Temple and Lehmann bounds for a power plus a logarithm in the s wave

In the continuum in three dimensions, H = −∇² + V(r) (ħ = 1, mass ½), with V(r) = r + ln r. Bound the lowest level E with ℓ = 0, using N-term polynomials in r times r e^(−r) or in r² times r e^(−0.4r²) as reduced radial functions. Errors are relative to the kinetic energy.

Bounds are rounded outwards (lower ones down, upper ones up), and Temple's parameter ρ is rounded down. Errors and the gap come from the printed numbers.

Temple's bound, E ≥ ⟨H⟩ − σ²/(ρ − ⟨H⟩) with σ² = ⟨H²⟩ − ⟨H⟩², follows from (H − E)(H − ρ) ≥ 0. It needs a ρ above ⟨H⟩ and no higher than the rest of this sector's spectrum. Interval arithmetic shows V ≥ 6.217 − 0.01413676/sinh²(0.38r) − 6.27303924 sech²(0.38r). That Pöschl–Teller potential, a constant plus α²s(s − 1)/sinh²(αr) − α²b(b + 1) sech²(αr) with α = 0.38, s = 0.89 and b = 6.11, adds −α²(b − s − 2n)² to that constant for n nodes. It therefore has its second level at 6.217 − (0.38·3.22)² ≈ 4.720, so take ρ = 4.7. For reference, node counting gives 2.5663050 < E < 2.5663051, with a kinetic energy near 1.14. The tables give the N-term Ritz upper bound, that state's variance and Temple bound, and Lehmann's lower bound. Brackets give errors from the middle of the node count's interval.

For u = r e^(−r), Hu/u = 2/r − 1 + r + ln r. ⟨1/r⟩ = 1, ⟨r⟩ = 3/2 = 1.5 and ⟨ln r⟩ ≈ 0.229637, so ⟨H⟩ ≈ 2.72964. The square is 4/r² − 4/r + 5 − 2r + r² + ln²(r) + 4 ln(r)/r − 2 ln r + 2r ln r, so ⟨H²⟩ ≈ 8.0000 − 4.0000 + 5.0000 − 3.0000 + 3.0000 + 0.4477 − 1.0815 − 0.4593 + 1.6889 ≈ 9.596 and σ² ≈ 2.145. Temple subtracts 2.145/1.970 ≈ 1.089.
With u normalized and ru added, the matrices of 1, H and H² are S ≈ [[1, 1.5], [1.5, 3]], H ≈ [[2.72964, 4.34446], [4.34446, 10.9389]] and G ≈ [[9.59585, 12.0086], [12.0086, 47.3006]]. From the unrounded entries, Ritz's equation is λ² − 8.12594λ + 14.6466 ≈ 0. Lehmann's bound, the best Temple bound in the span, is the root below ρ of det(G − ρH − λ(H − ρS)), here λ² − 24.9067λ + 52.6231 ≈ 0.
N | Ritz | its σ² | its Temple bound | Lehmann
1 | 2.73 (14%) | 2.14 | 1.64 (81%) | 1.64 (81%)
2 | 2.70 (12%) | 3.283 | 1.05 (133%) | 2.33 (21%)
3 | 2.624 (5.1%) | 0.907 | 2.18 (34%) | 2.541 (2.2%)
4 | 2.5743 (0.70%) | 0.0584 | 2.546 (1.8%) | 2.5606 (0.50%)
6 | 2.5676 (0.11%) | 0.0641 | 2.537 (2.6%) | 2.5628 (0.31%)
8 | 2.566400 (0.0083%) | 0.001324 | 2.56577 (0.047%) | 2.56593 (0.033%)
At N = 8 (0.1 s), the Ritz state's innermost 1% of probability carries 20% of σ², and its outermost 1% carries 58%. The node count's ρ = 4.86 would take Lehmann's bound to 2.56614 (0.014%).

For u = r e^(−0.4r²), Hu/u = 2.4 + r − 0.64r² + ln r. ⟨r⟩ = √5/√π ≈ 1.261566, ⟨r²⟩ = 15/8 = 1.875 and ⟨ln r⟩ ≈ 0.1298168, so ⟨H⟩ ≈ 2.591383. The square is 5.76 + 4.8r − 2.072r² − 1.28r³ + 0.4096r⁴ + ln²(r) + 4.8 ln r + 2r ln r − 1.28r² ln r, so ⟨H²⟩ ≈ 5.76000 + 6.05552 − 3.88500 − 4.03701 + 2.40000 + 0.25055 + 0.62312 + 0.81488 − 1.11156 ≈ 6.87050 and σ² ≈ 0.15523. Temple subtracts 0.15523/2.1086 ≈ 0.07362.
Adding r²u gives S ≈ [[1, 1.875], [1.875, 5.85938]], H ≈ [[2.59138, 4.77232], [4.77232, 20.8691]] and G ≈ [[6.8705, 12.3235], [12.3235, 85.8282]]. From the unrounded entries, Ritz's equation is λ² − 7.74688λ + 13.3567 ≈ 0. Lehmann's is λ² − 9.03598λ + 16.4132 ≈ 0.
N | Ritz | its σ² | its Temple bound | Lehmann
1 | 2.5914 (2.2%) | 0.155 | 2.517 (4.3%) | 2.517 (4.3%)
2 | 2.5902 (2.1%) | 0.155 | 2.516 (4.4%) | 2.518 (4.2%)
3 | 2.5695 (0.28%) | 0.0488 | 2.546 (1.8%) | 2.549 (1.5%)
4 | 2.5689 (0.23%) | 0.0410 | 2.549 (1.5%) | 2.550 (1.4%)
6 | 2.56704 (0.064%) | 0.01994 | 2.5576 (0.76%) | 2.5581 (0.72%)
8 | 2.566632 (0.029%) | 0.01224 | 2.5608 (0.48%) | 2.5611 (0.46%)
At N = 8 (0.6 s), the Ritz state's innermost 1% of probability carries 55% of σ², and its outermost 1% carries 5%.

With ρ = 4.7, the tables give at best 2.56593 ≤ E ≤ 2.566400, a gap of 0.041%.